Two-sided Dirac bounds for a muon bound to a uniformly charged Er nucleus

In the continuum in three dimensions (ħ = c = 1, unit mass), the radial Dirac equations are G′ + κG/r = (1 + E − V)F and F′ − κF/r = (1 − E + V)G, with V = −0.496(3 − r²/12.25)/7 for r < 3.5 and −0.496/r beyond. This models a fixed nucleus with Z = 68, with rounded parameters and no other forces, and mc² is taken as 105.7 MeV. Bound the lowest level above −1 for κ = −3 (3d5/2), κ = 2 (3d3/2) and κ = −4 (4f7/2). Errors are relative to the binding energy 1 − E.

Bounds are rounded outwards (lower ones down, upper ones up). Errors come from the printed numbers.

Eliminating F shows that Q = ∫[(G′ + κG/r)²/(1 + E − V) + (1 − E + V)G²] dr vanishes on an eigenfunction. Its denominator is positive for E > −1, as V ≤ 0. Completing the square with any guess y(r) for −F/G gives Q ≥ ∫(1 + y²)(L − E)G² dr, where L = V + (1 − y² + y′ − 2κy/r)/(1 + y²). So E ≥ inf L. Since Q falls as E rises, any G with Q < 0 at a trial energy under 1 puts a level below it (Talman's minimax). Averages are taken in G². From a simple start, and with coefficients from convex optimization, each step adds the term that does best and can be rounded and proved in interval arithmetic, with near ties going to the shorter formula. A few of the others, picked by rank, are compared with it, using unrounded and uncertified optima. The tables give L at a few radii, the lower bound's error, and the time to round and prove it. Errors are measured from the middle of a validated node count's interval.

Take κ = −3 (3d5/2). As V ≥ −0.496/r, E ≥ √(1 − (0.496/3)²) ≥ 0.9862377 (0.017%).
1. With y = 0.0832395, y′ + 6y/r = 0.499437/r and L ≥ 0.9862377, tightest at r = ∞.
A node count gives 0.986240022 < E < 0.986240023.
step | L(7) | L(13) | L(20) | L(29) | L(40) | error | time
1 | 0.9862378 | 0.9862378 | 0.9862377 | 0.9862377 | 0.9862377 | 0.017% | 20 ms
G = r³ e^(−0.17r) has ⟨V⟩ ≈ −0.028104265 and ⟨0.17²/(1.9862434 − V)⟩ ≈ 0.014347625, whose sum is below −0.0137566, so E ≤ 0.9862434 (0.025%). G = r^2.97 e^(−0.166r) has ⟨V⟩ ≈ −0.0277201988 and ⟨(0.03/r + 0.166)²/(1.9862402 − V)⟩ ≈ 0.0139603426, whose sum is below −0.0137598, so E ≤ 0.9862402 (0.0013%). The Schrödinger equation gives about 0.9863344, rest mass included, which these bounds exclude even without the node count.

Take κ = 2 (3d3/2).
1. With y = −2.274/r + 0.075, y′ − 4y/r = 11.37/r² − 0.3/r and L ≥ 0.98556, tightest at r ≈ 17.
2. Adding r/(25 + r²) removes 97% of the error. That gain would be 99% as large with 1/(1 + r). With y = −2.256/r + 0.08295 − 0.2071r/(25 + r²), y′ − 4y/r = 11.28/r² − 0.3318/r + 1.0355(15 + r²)/(25 + r²)² and L ≥ 0.986036, tightest at r ≈ 10 and 22.
3. Adding r e^(−0.2r) removes 36% of the error. That gain would be 84% as large with 1/(1 + r). With y = −2.2553/r + 0.0835 − 0.2228r/(25 + r²) + 0.00047r e^(−0.2r), y′ − 4y/r = 11.2765/r² − 0.334/r + 1.114(15 + r²)/(25 + r²)² − 0.000094(15 + r)e^(−0.2r) and L ≥ 0.9860407, tightest at r ≈ 11.
A node count gives 0.986049037 < E < 0.986049038.
step | L(7) | L(13) | L(19) | L(29) | L(40) | error | time
1 | 0.98969 | 0.98584 | 0.98558 | 0.98605 | 0.98655 | 3.5% | 0.1 s
2 | 0.986142 | 0.986041 | 0.986037 | 0.986043 | 0.986069 | 0.093% | 0.3 s
3 | 0.9861388 | 0.9860414 | 0.9860408 | 0.9860410 | 0.9860416 | 0.060% | 0.4 s
G = r³ e^(−0.17r) has ⟨V⟩ ≈ −0.028104265 and ⟨(5/r − 0.17)²/(1.9860524 − V)⟩ ≈ 0.014156634, whose sum is below −0.0139476, so E ≤ 0.9860524 (0.024%). G = r^2.91 e^(−0.166r) has ⟨V⟩ ≈ −0.0282910934 and ⟨(4.91/r − 0.166)²/(1.9860493 − V)⟩ ≈ 0.0143403798, whose sum is below −0.0139507, so E ≤ 0.9860493 (0.0019%).

Take κ = −4 (4f7/2). As V ≥ −0.496/r, E ≥ √(1 − (0.496/4)²) ≥ 0.9922822179 (0.000030%).
1. With y = 0.0622402 − 0.000000025r/(5 + r), y′ + 8y/r = 0.4979216/r − 0.000000025(45 + 8r)/(5 + r)² and L ≥ 0.9922822178, tightest at r ≈ 30.
A node count gives 0.9922822201 < E < 0.9922822203.
step | L(10) | L(24) | L(35) | L(48) | L(70) | error | time
1 | 0.9922822202 | 0.9922822179 | 0.9922822178 | 0.9922822179 | 0.9922822181 | 0.000031% | 0.1 s
G = r⁴ e^(−0.12r) has ⟨V⟩ ≈ −0.01488000 and ⟨0.12²/(1.992295 − V)⟩ ≈ 0.00717432, whose sum is below −0.007705, so E ≤ 0.992295 (0.17%). G = r^3.97 e^(−0.124r) has ⟨V⟩ ≈ −0.015492189115 and ⟨(0.03/r + 0.124)²/(1.99228223 − V)⟩ ≈ 0.007774409739, whose sum is below −0.00771777, so E ≤ 0.99228223 (0.00013%).

Without the node counts, the best bounds above put E(2) − E(−3) between −0.0211 and −0.0199 MeV, which fixes the sign of this spin–orbit splitting, and E(−4) − E(2) between 0.65881 and 0.65973 MeV.